Electron capture from Li²⁺ (n = 4) into O⁷⁺ (n = 9)

An electron in ℝ³ has H = −½Δ − 8/r_A − 3/r_B in atomic units, with A and B fixed R apart. In ξ = (r_A+r_B)/R and η = (r_B−r_A)/R, the level 9kδ of OLi¹⁰⁺ has axial angular momentum m = 2, one node in ξ and 5 nodes in η, and 10lδ has one more in η (the names are those of the united atom). How close do their energies E come for 25 ≤ R ≤ 40?

Bounds are rounded outwards (lower ones down, upper ones up). Percentages and the tables' bounds on the gap come from the printed numbers.

A's n = 9 parabolic state with n₁ = 1, n₂ = 5 has E ≈ −32/81 − 3/R − 81/(4R²) − 243/(8R³), and B's n = 4 state with n₂ = 0 has E ≈ −9/32 − 8/R + 16/R² + 64/R³. To order 1/R these uncertified curves meet at 5/(295/2592) = 43.9, and with all their terms at 33.8. Their combinations have 5 + 0 = 5 or 6 nodes in η.

With E = −2p²/R², 2r_Ar_B(H−E) is the sum of X = −∂(ξ²−1)∂ + 4/(ξ²−1) + p²(ξ²−1) − 11Rξ on ξ > 1 and Y = −∂(1−η²)∂ + 4/(1−η²) + p²(1−η²) − 5Rη on |η| < 1. Both levels use X's second eigenvalue α, with Y's sixth or seventh β. Those never coincide, so 9kδ and 10lδ can't cross. As α + β grows with p and vanishes at a level, the level is above a trial energy exactly when α + β > 0 there. On Laguerre and Legendre series, X and Y are diagonal plus a sum of squares. Dropping the squares beyond a cut gives exact floors under α and β, and zeroing the coefficients beyond it gives ceilings.
At R = 34.531 and p = 17.2655, 9kδ has α ≤ −255.281 and β ≤ 255.277, so α + β ≤ −0.004, and 10lδ has α ≥ −255.282 and β ≥ 255.286, so α + β ≥ 0.004. In Y, 298.1(1−η²) − 172.7η crests at η = −0.29 with the value 323.1, 67.8 above 9kδ's β ≈ 255.3, so the electron has to tunnel from B to A.

At 34.531, cuts at N Laguerre and L Legendre terms give:
N | L | 9kδ | 10lδ | apart by at least | time
3 | 16 | [−0.739, −0.498] | [−0.624, −0.467] | overlap | 20 ms
3 | 18 | [−0.560, −0.498] | [−0.536, −0.486] | overlap | 20 ms
4 | 20 | [−0.516, −0.499] | [−0.501, −0.497] | overlap | 20 ms
4 | 23 | [−0.50086, −0.49993] | [−0.50071, −0.49987] | overlap | 20 ms
5 | 26 | [−0.500021, −0.500009] | [−0.499999, −0.499987] | 0.00001 | 30 ms
6 | 29 | [−0.5000108, −0.5000107] | [−0.4999888, −0.4999886] | 0.0000219 | 20 ms

From 25 to 40 the two trade places. The last column has each one's probability (uncertified) of being on B's side of the crest in Y's potential.
R | 9kδ | 10lδ | gap ≤ | on B
25 | [−0.579, −0.578] | [−0.553, −0.552] | 0.027 | 0.99, 0.03
34.515 | [−0.500099, −0.500098] | [−0.500055, −0.500054] | 4.5×10⁻⁵ | 0.93, 0.07
34.525 | [−0.500042, −0.500041] | [−0.500016, −0.500015] | 2.7×10⁻⁵ | 0.77, 0.23
34.531 | [−0.50001071, −0.50001070] | [−0.49998867, −0.49998866] | 2.21×10⁻⁵ | 0.50, 0.50
34.535 | [−0.499993, −0.499992] | [−0.499969, −0.499968] | 2.5×10⁻⁵ | 0.30, 0.70
34.55 | [−0.499934, −0.499933] | [−0.499883, −0.499882] | 5.2×10⁻⁵ | 0.05, 0.95
40 | [−0.484, −0.483] | [−0.472, −0.471] | 0.013 | <0.01, >0.99

A table says nothing between its rows, but the product RE falls as R grows, by the virial theorem. So on a stretch [x, y] the gap is at least (y × 10lδ's floor at y − x × 9kδ's ceiling at x)/y. For instance,
on [39.01, 40], (39.01×0.485 − 40×0.472)/40 ≥ 0.000996;
on [38.2, 39.01], (38.2×0.4881 − 39.01×0.4761)/39.01 ≥ 0.00186;
on [37.54, 38.2], (37.54×0.4901 − 38.2×0.48)/38.2 ≥ 0.00163;
on [34.53108, 34.53166], (34.53108×0.5000103 − 34.53166×0.4999855)/34.53166 ≥ 1.64×10⁻⁵;
on [34.5305, 34.53108], (34.5305×0.5000131 − 34.53108×0.4999883)/34.53108 ≥ 1.64×10⁻⁵;
on [34.52992, 34.5305], (34.52992×0.5000159 − 34.5305×0.4999911)/34.5305 ≥ 1.64×10⁻⁵;
on [26.5, 27.8], (26.5×0.562 − 27.8×0.533)/27.8 ≥ 0.00271;
on [25, 26.5], (25×0.578 − 26.5×0.541)/26.5 ≥ 0.00428.
98 stretches prove a gap of at least 1.50×10⁻⁵, 136 stretches (3.9 s) prove 2.00×10⁻⁵, and 247 stretches (10 s) prove 2.17×10⁻⁵. So the least gap is in [2.17×10⁻⁵, 2.21×10⁻⁵], which fixes it to 1.8%; its top end is 0.0079% of Li²⁺'s n = 4 binding energy.

The slopes of the two series differ by 5/R² − 72.5/R³ − 283/R⁴ = 0.00224 at R = 34.5. With that, Landau–Zener theory (no bound) gives even odds of capture in one passage at the radial speed π(2.21×10⁻⁵)²/(2 ln 2 × 0.00224) = 4.9×10⁻⁷.